Bounds on the spin states of a ligand-bridged pair of spin-1/2 ions, with a hole

The cluster has three orbitals and three electrons, with model parameters in eV:
- ions A and B: orbital d₁ at ε = −5; U = 8
- ligand L: orbital p at ε = −3; U = 3
Each atom has Σ εᵢnᵢ + U Σ nᵢ↑nᵢ↓. The hopping −t Σσ (c†ᵢσ cⱼσ + h.c.) has t = 1.2 for A(d₁)–L(p) and B(d₁)–L(p).

E(S) is this finite model's lowest energy with total spin S, measured from −13 eV, the rounded minimum without hopping. Which spin is lowest, and how much of the Hilbert space does a proof need?

Bounds are rounded outwards (lower ones down, upper ones up, after a tiny safety margin that can shift even round values). Unless stated otherwise, differences and percentages come from the printed numbers, and those marked ≤ are rounded up.

Write n(s) for an atom with n electrons and spin s. The atomic multiplets used below are
- A and B: 0(0) at 0; 1(1/2) at −5; 2(0) at −2
- L: 0(0) at 0; 1(1/2) at −3; 2(0) at −3

Sort the states of spin S into classes by the multiplet on each atom, merging classes that differ by a symmetry of the bond pattern. If a state's parts have lengths xₖ, then ⟨H⟩ ≥ Σ fₖxₖ² − 2Σ τₖₗxₖxₗ, where fₖ is class k's atomic energy and τₖₗ, for l < k, is the norm of the hopping between two classes. So this comparison matrix's lowest eigenvalue bounds E(S) from below. The matrix has four classes for S = 1/2 and one class for S = 3/2.

class | A L B | f | τ to earlier rows, S = 1/2 | τ to earlier rows, S = 3/2 | x² at the bound, S = 1/2 | true weight
1 | 1(1/2) 1(1/2) 1(1/2) | 0 | – | – | 0.824 | 0.824
2 | 1(1/2) 2(0) 0(0) | 5 | 2.08 to 1 | no such state | 0.097 | 0.097
3 | 2(0) 0(0) 1(1/2) | 6 | 2.08 to 1 | no such state | 0.073 | 0.073
4 | 2(0) 1(1/2) 0(0) | 8 | 1.20 to 2, 1.20 to 3 | no such state | 0.006 | 0.006

With their entries unrounded, the matrices' lowest eigenvalues are at least −1.3320 and −0.0001. Next, keep all states below a cut in f. Alone they give an upper bound. Keeping their coupling to the rest, whose own block is replaced by floors from its comparison matrix, gives a lower bound. For S = 1/2 the cuts keep 2 and 4 of 8 states. The last row is a verified diagonalization, and the others took 0.02 s in all.

method | E(1/2) | E(3/2)
classes by charge alone | ≥ −1.332 | ≥ −0.001
classes by multiplet | ≥ −1.332 | ≥ −0.001
cut at 1 eV | [−1.332, 0.001] | [−0.001, 0.001]
cut at 6 eV | [−1.332, −0.751] | [−0.001, 0.001]
all states | [−1.3320, −1.3319] | [−0.0001, 0.0001]

For S = 1/2 the multiplet bound is tight to 10⁻⁶ eV before rounding. The ground state is a doublet, and the quartet is 1331.8 to 1332.1 meV higher. Given its upper bound, the rows down to classes by charge alone already exclude the other spin shown.

With every hopping scaled, the bound by multiplet and a numerical eigenvector give these brackets.

factor | E(1/2) | E(3/2) | width/|E(1/2)|
0.25 | [−0.09764, −0.09763] | [−0.00001, 0.00001] | ≤0.02%
0.5 | [−0.37583, −0.37582] | [−0.00001, 0.00001] | ≤0.01%
1.5 | [−2.60486, −2.60485] | [−0.00001, 0.00001] | ≤0.01%
2 | [−4.03921, −4.03920] | [−0.00001, 0.00001] | ≤0.01%